Casimir inequalities for a spin-½ Heisenberg strip with four sites, one triangle and one hexagon per cell

Each cell n ∈ ℤ has spins aₙ, bₙ, cₙ and dₙ of length ½ (ħ = 1), and

H = Σₙ [4 (aₙ·bₙ + aₙ·aₙ₊₁ + bₙ·aₙ₊₁ + dₙ·cₙ₊₁) + 3 (aₙ·dₙ + cₙ·bₙ₊₁)].

Bound the ground-state energy per cell, e, in exact rationals by adding angular momenta.

Bounds and percentage ranges are rounded outwards (lower ends down, upper ends up). The gap and percentages come from the printed bounds.

Averaged over n, let x = ⟨aₙ·bₙ⟩, y = ⟨aₙ·dₙ⟩, z = ⟨aₙ·aₙ₊₁⟩, u = ⟨bₙ·aₙ₊₁⟩, v = ⟨cₙ·bₙ₊₁⟩ and w = ⟨dₙ·cₙ₊₁⟩, so that e = 4x + 3y + 4z + 4u + 3v + 4w. A block here is two groups of spins, with one coupling inside each and one between them. The pairs in a group of total length A add up to [A(A + 1) − Σs(s + 1)]/2, and groups of lengths A ≥ B have a scalar product in [−B(A + 1), AB]. A block's lowest level is a linear inequality on the means, and a linear program combines these.

Single bonds give x ≥ −3/4, y ≥ −3/4, z ≥ −3/4, u ≥ −3/4, v ≥ −3/4 and w ≥ −3/4, so e ≥ −3 − 9/4 − 3 − 3 − 9/4 − 3 = −33/2 = −16.5.

Blocks of three spins:
- (a₁ + b₁ + a₂)² ≥ 3/4 (spin ½ or more) puts its three pairs' sum at or above (3/4 − 3×3/4)/2, so x + z + u ≥ −3/4 (the last optimum had −9/4).
- d₁·(a₁ + c₂) ≥ −½×(1 + 1), so y + w ≥ −1 (was −3/2).
- c₂·(d₁ + b₃) ≥ −½×(1 + 1), so v + w ≥ −1 (was −3/2).
Then e = 4(x + z + u) + 2y + (y + w) + 3(v + w) ≥ −3 − 3/2 − 1 − 3 = −17/2 = −8.5. An optimal point is x = −1/4, y = −3/4, z = −1/4, u = −1/4, v = −3/4, w = −1/4. Such blocks of four, five or six gain nothing in x, y, z, u, v and w alone.

Bring in the uncoupled p = ⟨cₙ·aₙ₊₁⟩ and q = ⟨cₙ·aₙ₊₂⟩, which must cancel in the end:
- With c₁ + a₂ + a₃ of length ½ or 3/2, 3 b₂·(c₁ + a₂ + a₃) + c₁·a₂ + c₁·a₃ + a₂·a₃ is at least −9/4 − 3/4 = −3 or −15/4 + 3/4 = −3, so 3x + z + 3u + 3v + p + q ≥ −3.
- a₂·(a₁ + d₂ + a₃) ≥ −½×(3/2 + 1), so y + 2z ≥ −5/4.
- With a₂ + a₃ of length 0 or 1, −2 c₁·(a₂ + a₃) + a₂·a₃ is at least 0 − 3/4 = −3/4 or −1 + 1/4 = −3/4, so z − 2p − 2q ≥ −3/4.
Then e = (12/5)(x + z + u) + (8/15)(3x + z + 3u + 3v + p + q) + (2/5)(y + 2z) + (13/5)(y + w) + (4/15)(z − 2p − 2q) + (7/5)(v + w) ≥ −9/5 − 8/5 − 1/2 − 13/5 − 1/5 − 7/5 = −81/10 = −8.1. An optimal point is x = −3/20, y = −11/20, z = −7/20, u = −1/4, v = −11/20, w = −9/20, p = 3/20, q = 1/20.

All two-group blocks of up to six among nine consecutive spins (ordered a₁, b₁, c₁, d₁, a₂, …), with 32 unknowns, give e ≥ −7.8583 from 23 inequalities, a separate certificate that is not printed. The uncoupled p and q were picked with hindsight, by trying subsets of the means in this program's certificate.

From above, take products of blocks in which two groups at full length are coupled to their least total spin. The projection theorem gives the moments, and a bond between blocks has their product. Periods of 1 and 2 cells were searched.
- Single spins, repeated every cell: point a₁, c₁ up and b₁, d₁ down. Then x = −1/4, y = −1/4, z = 1/4, u = −1/4, v = −1/4 and w = −1/4, so e ≤ −7/2 = −3.5.
- Pairs, repeated every cell: couple a₁ with b₁ to a singlet, so that ⟨a₁·b₁⟩ = −3/4; likewise d₁ with c₂. Then x = −3/4, y = 0, z = 0, u = 0, v = 0 and w = −3/4, so e ≤ −6.
- Up to five spins: nothing lower was found.

Numerically, weighted clusters of 13 spins certify e ≥ −7.169 (0.4 s for the best cluster tried), and a matrix-product state of bond dimension 32 certifies e ≤ −6.669 (2 s). The gap between the rational bounds −7.8583 (from all two-group blocks) and −6 is 1.86, about 28% of |e| ≈ 6.669. By the numerical bounds, the rational lower bound's own error is 37 to 64% of that gap.

The matrix-product state has x = −0.461, y = −0.294, z = 0.068, u = −0.264, v = −0.253, w = −0.600, p = 0.129 and q = 0.074 (uncertified). Its excess over −81/10, which includes its own error, is the sum of each inequality's slack times its multiplier:

inequality | slack | multiplier | product
x + z + u ≥ −3/4 | 0.093 | 12/5 | 0.223
3x + z + 3u + 3v + p + q ≥ −3 | 0.337 | 8/15 | 0.180
y + 2z ≥ −5/4 | 1.092 | 2/5 | 0.437
y + w ≥ −1 | 0.106 | 13/5 | 0.276
z − 2p − 2q ≥ −3/4 | 0.412 | 4/15 | 0.110
v + w ≥ −1 | 0.147 | 7/5 | 0.206

These products, from the rounded means, add up to 1.432.

With coupling J on the x, z, u and w bonds, e = Jx + 3y + Jz + Ju + 3v + Jw. Leaving out the uncoupled pairs, the inequalities above give:

J | optimal x, y, z, u, v, w | e ≥
0 to 6 | −1/4, −3/4, −1/4, −1/4, −3/4, −1/4 | −9/2 − J
6 to 12 | −1/4, −1/4, −1/2, 0, −1/4, −3/4 | −3/2 − (3/2)J